Three strictly correlated electrons in a Gaussian cloud with a power-law core

In continuous three-dimensional space, three electrons have a density ρ that is the sum of a part ∝ (1 + r²/4)⁻⁵, holding 1.5, and a part ∝ exp(−r²/9), holding 1.5. Pairs at distance d repel with w = 1/√(d² + 1). V is the least mean repulsion of any plan, a joint distribution of the 3 positions with density ρ.

Bounds on V are rounded outwards (lower ones down, upper ones up), and percentages come from the printed numbers.

A first bound uses only ∫r²ρ = 1.5·2.4 + 1.5·13.5 = 23.85. As Σ_{i<j} d² = 3Σ|r_i|² − |Σr_i|², the mean d² of the 3 pairs is at most 1·23.85 = 23.85, and since w is falling and convex in d², V is at least 3 times w at that d²: V ≥ 0.601.

Upper bounds. The mean number N(r) within r is 1, 2 at r = 1.39, 2.82. Cut ρ into 1200 thin shells of equal weight, deal them into 400 equally likely configurations, optimize each one's angles and rotate it at random. Placing electrons at N(r) = t, 1 + t, 2 + t for 0 < t < 1 gives V ≤ 0.772882, the zigzag t, 2 − t, 2 + t gives 0.748924, and annealing the deal gives 0.747969 (2 s).

Lower bounds. Suppose w ≥ g = u(r) + u(r′) + Σ_{l≤L} K_l(r, r′) P_l(cos θ) at all radii and mutual angles θ, where each kernel K_l is positive semidefinite. Summed over all pairs and self-pairs, its term is a sum of squared multipole moments, which average at least those of ρ (zero for l > 0). So V ≥ 2∫ρu + ½∬ρρK₀ − ½Σ∫ρK_l(r, r). A semidefinite program finds g in 18 radial splines, and interval arithmetic checks it everywhere, lowering it slightly where needed. Gaps to the best plan are relative to its repulsion:
L | unknowns | V ≥ | gap | time | g at r = r′ = 2
0 | 171 | 0.685619 | 8.3% | 5 s | 0.243
1 | 342 | 0.747683 | 0.038% | 7 s | 0.318 + 0.082 cos θ
2 | 513 | no gain | 0.038% | 9 s | 0.318 + 0.082 cos θ
3 | 684 | no gain | 0.038% | 11 s | 0.318 + 0.082 cos θ
Terms of g under 0.0005 in size are left out.

So 0.747683 ≤ V ≤ 0.747969. What follows is uncertified.

The bound's derivative approximates the Kantorovich potential v = δV/δρ; a trap −v would balance the repulsion. The last three columns are averages over the best plan, for an electron at r and for the count within r:
r | N(r) | ρ | v − v(5) | outward force | distance to nearest neighbour | count's variance
0.63 | 0.20 | 0.16 | 0.465 | 0.097 | 2.9 | 0.16
1 | 0.57 | 0.089 | 0.424 | 0.12 | 2.7 | 0.24
1.3 | 0.90 | 0.050 | 0.385 | 0.13 | 2.6 | 0.12
1.6 | 1.20 | 0.028 | 0.345 | 0.14 | 2.9 | 0.28
2 | 1.52 | 0.014 | 0.291 | 0.13 | 2.9 | 0.25
2.4 | 1.77 | 0.0081 | 0.239 | 0.13 | 3.0 | 0.35
3 | 2.09 | 0.0043 | 0.168 | 0.11 | 3.2 | 0.22
3.7 | 2.40 | 0.0023 | 0.0979 | 0.090 | 3.8 | 0.24
5 | 2.79 | 0.00063 | 0 | 0.062 | 5.3 | 0.16

How closely the rounded series for g follow w at r = r′ = 2:
θ | w | L = 1 | L = 2 | L = 3
15° | 0.886 | 0.397 | 0.397 | 0.397
30° | 0.695 | 0.389 | 0.389 | 0.389
45° | 0.547 | 0.376 | 0.376 | 0.376
60° | 0.447 | 0.359 | 0.359 | 0.359
75° | 0.380 | 0.339 | 0.339 | 0.339
90° | 0.333 | 0.318 | 0.318 | 0.318
105° | 0.301 | 0.297 | 0.297 | 0.297
120° | 0.277 | 0.277 | 0.277 | 0.277
150° | 0.251 | 0.247 | 0.247 | 0.247
180° | 0.243 | 0.236 | 0.236 | 0.236

Each program's dual is a relaxed pair distribution. In any plan 3 + 2⟨Σ_{i<j} P_l(cos θ)⟩ is a mean square, but these distributions need to keep it nonnegative only for l ≤ L:
l | L = 1 | L = 2 | L = 3 | plan
1 | 0.2 | 0.2 | 0.2 | 0.2
2 | 2.6 | 2.6 | 2.6 | 2.7
3 | 4 | 4 | 4 | 4
4 | 2.3 | 2.3 | 2.3 | 2.9
5 | 3 | 3 | 3 | 2.7
6 | 3.0 | 3.0 | 3.0 | 2.9

Some of the plan's configurations, as radii and angles from the outermost, with their repulsion before rounding:
3.1 at 0°, 2.9 at 136°, 0.48 at 109°: repulsion 0.762
3.8 at 0°, 2.2 at 126°, 0.74 at 97°: repulsion 0.762
4.2 at 0°, 1.9 at 119°, 0.94 at 96°: repulsion 0.755
5.1 at 0°, 1.5 at 111°, 1.1 at 96°: repulsion 0.716
6.8 at 0°, 1.3 at 99°, 1.3 at 97°: repulsion 0.645